Lower bounds from spin-reflection positivity for a C₁₁H₁₁ radical with one hexagon in the Pariser–Parr–Pople model

The molecule is C₁₁H₁₁, with the SMILES [CH2]C(=C)C=C1C=CC(=C)C=C1. Its 11 carbons, numbered in that order, have one π orbital each, and the 11 bonds are 1–2–3, 4–5–6–7–8–9, 10–11, 2–4, 5–11 and 8–10. The Hamiltonian is H = −t Σ hᵢⱼ + U Σ nᵢ↑nᵢ↓ + Σ Vᵢⱼ(nᵢ − 1)(nⱼ − 1), where hᵢⱼ = Σσ (c†ᵢσ cⱼσ + h.c.) hops along a bond. Here t = 2.4 eV and U = 11.26 eV. The geometry is idealized as flat, with bonds of 1.4 Å, regular rings, radial bonds from the rings and 120° angles in the chains; 1–2–4–5 and 2–4–5–11 are trans. The last sum has each pair of atoms once. At r Å apart, Vᵢⱼ is Ohno's form U/√(1 + (Ur/14.4)²) rounded to 0.01 eV, which at the shortest distances gives 7.59 eV at 1.40 Å, 5.25 eV at 2.425 Å and 4.68 eV at 2.80 Å.

E(M) is the lowest energy of this finite lattice model with 11 π electrons and Sᶻ = M, that is, with total spin at least M. We certify these energies and the spin gap.

Bounds are rounded outwards (lower ones down, upper ones up), unless marked ≈. Differences and percentages come from the printed numbers, and errors marked < are rounded up.

Atoms 1, 3, 4, 6, 8 and 11 form one sublattice, against five in the other, and we start from half the difference, M = 1/2. Exchange particles and holes for the down spins, with a sign on one sublattice. A state becomes a 462×462 matrix W, indexed by the occupations a of six up electrons and b of six down holes. H acts as L(W) = TW + WT + D∘W, where T is the spinless hopping, ∘ multiplies entries, and D(a, b) = ½Σᵢⱼ Vᵢⱼ(aᵢ − bᵢ)(aⱼ − bⱼ) with Vᵢᵢ = 11.26 eV. Moving one electron from atom 1 to 2 costs D = 11.26 − 7.59 = 3.67 eV. The matrix V has no eigenvalue below 1.74 eV, so the cross term −a·Vb is minus a Gram matrix.

Replacing a Hermitian W by |W| can't raise that term and changes no other, so some lowest state has W₀ ⪰ 0 (Lieb). If W ≻ 0 and L(W) ⪰ eW, then E(1/2) tr(W₀W) = tr(W₀L(W)) ≥ e tr(W₀W). This matrix form of Barta's bound needs only 462×462 factorizations for 213,444 amplitudes. The Hückel levels are ±5.328, ±4.345, ±3.150, ±2.400, ±0.643 and 0 eV. W = 1 has L(W) = 2T, so the lowest six give e ≈ 2×(−15.866) = −31.732 eV. The best determinant found gives −21.36276 eV and a converged Lanczos vector −22.61152 eV. Errors below are measured from the latter, as shares of the correlation energy between the two, 1.24876 eV.

The matrix exp(−βT) is a projected spin-density-wave state, and multiplying its entries by exp(−gD), a Jastrow factor, keeps it positive (β and g are in 1/eV). With tr W² = 1 and δ = 10⁻⁷ added to the diagonal, the largest e and the Rayleigh quotient bracket E(1/2) (a dash is below −100):

β | g = 0 | g = 0.02 | g = 0.05 | g = 0.07 | g = 0.1
0.3 | [−31.9, −20.6] | [−25.0, −20.3] | [−24.5, −19.8] | [−24.7, −19.3] | [−25.2, −18.4]
0.5 | [–, −21.5] | [−70, −21.81] | [−26.1, −21.90] | [−23.53, −21.78] | [−24.1, −21.3]
0.7 | [–, −21.3] | [–, −21.85] | [−38, −22.23] | [−25.6, −22.30] | [−24.1, −22.15]
1.5 | [–, −20.7] | [–, −21.3] | [−67, −22.06] | [−50, −22.30] | [−39, −22.40]
3 | [–, −20.2] | [–, −21.0] | [–, −21.79] | [–, −22.09] | [–, −22.27]
10 | [–, −20.0] | [–, −20.8] | [–, −21.67] | [–, −21.99] | [–, −22.20]

The best lower bound here, at β = 0.5 and g = 0.07, errs by 74%, and the best upper bound, at β = 1.5 and g = 0.1, by 17%. The latter state's own lower bound is worse than that of W = 1. Lanczos vectors grown from W = 1 needn't be positive, so δ is tuned for their lower bounds.

steps | least eigenvalue of W | δ | E(1/2) ≥ | error | E(1/2) ≤ | error
4 | −0.04 | 0.1 | −26.68 | 326% | −18.641 | 318%
8 | −0.01 | 0.1 | −24.00 | 111% | −22.215 | 32%
12 | −0.002 | 0.01 | −24.87 | 181% | −22.512 | 8.0%
16 | −0.005 | 0.3 | −26.90 | 343% | −22.578 | 2.7%
24 | −5×10⁻⁴ | 0.003 | −23.23 | 50% | −22.6081 | 0.27%
32 | −10⁻⁴ | 0.001 | −23.06 | 36% | −22.61142 | 0.0080%
48 | −10⁻⁶ | 10⁻⁵ | −22.6201 | 0.69% | −22.61152 | <0.0009%

After 111 Lanczos steps, W's eigenvalues begin 0.862, 0.352, 0.212, 0.119 and 0.114, and two of the 462 are below 10⁻⁷. With δ = 10⁻⁹ it proves −22.61153 ≤ E(1/2) ≤ −22.61152 eV, in 2.8 s. Other sectors go the same way.

M | size of W | free electrons | E(M) ≥ | E(M) ≤ | E(M) − E(M − 1)
1/2 | 462 | −31.732 | −22.6116 | −22.6115 | –
3/2 | 330 | −30.446 | −21.9759 | −21.9758 | [0.6356, 0.6358]
5/2 | 165 | −25.646 | −18.4222 | −18.4221 | [3.5536, 3.5538]
7/2 | 55 | −19.346 | −13.2859 | −13.2858 | [5.1362, 5.1364]
9/2 | 11 | −10.656 | −7.0615 | −7.0614 | [6.2243, 6.2245]
11/2 | 1 | 0.000 | 0.0000 | 0.0000 | [7.0614, 7.0615]

So the ground state is a doublet, and the lowest state of higher spin is 0.6356 to 0.6358 eV above it, against 1.286 eV for free electrons.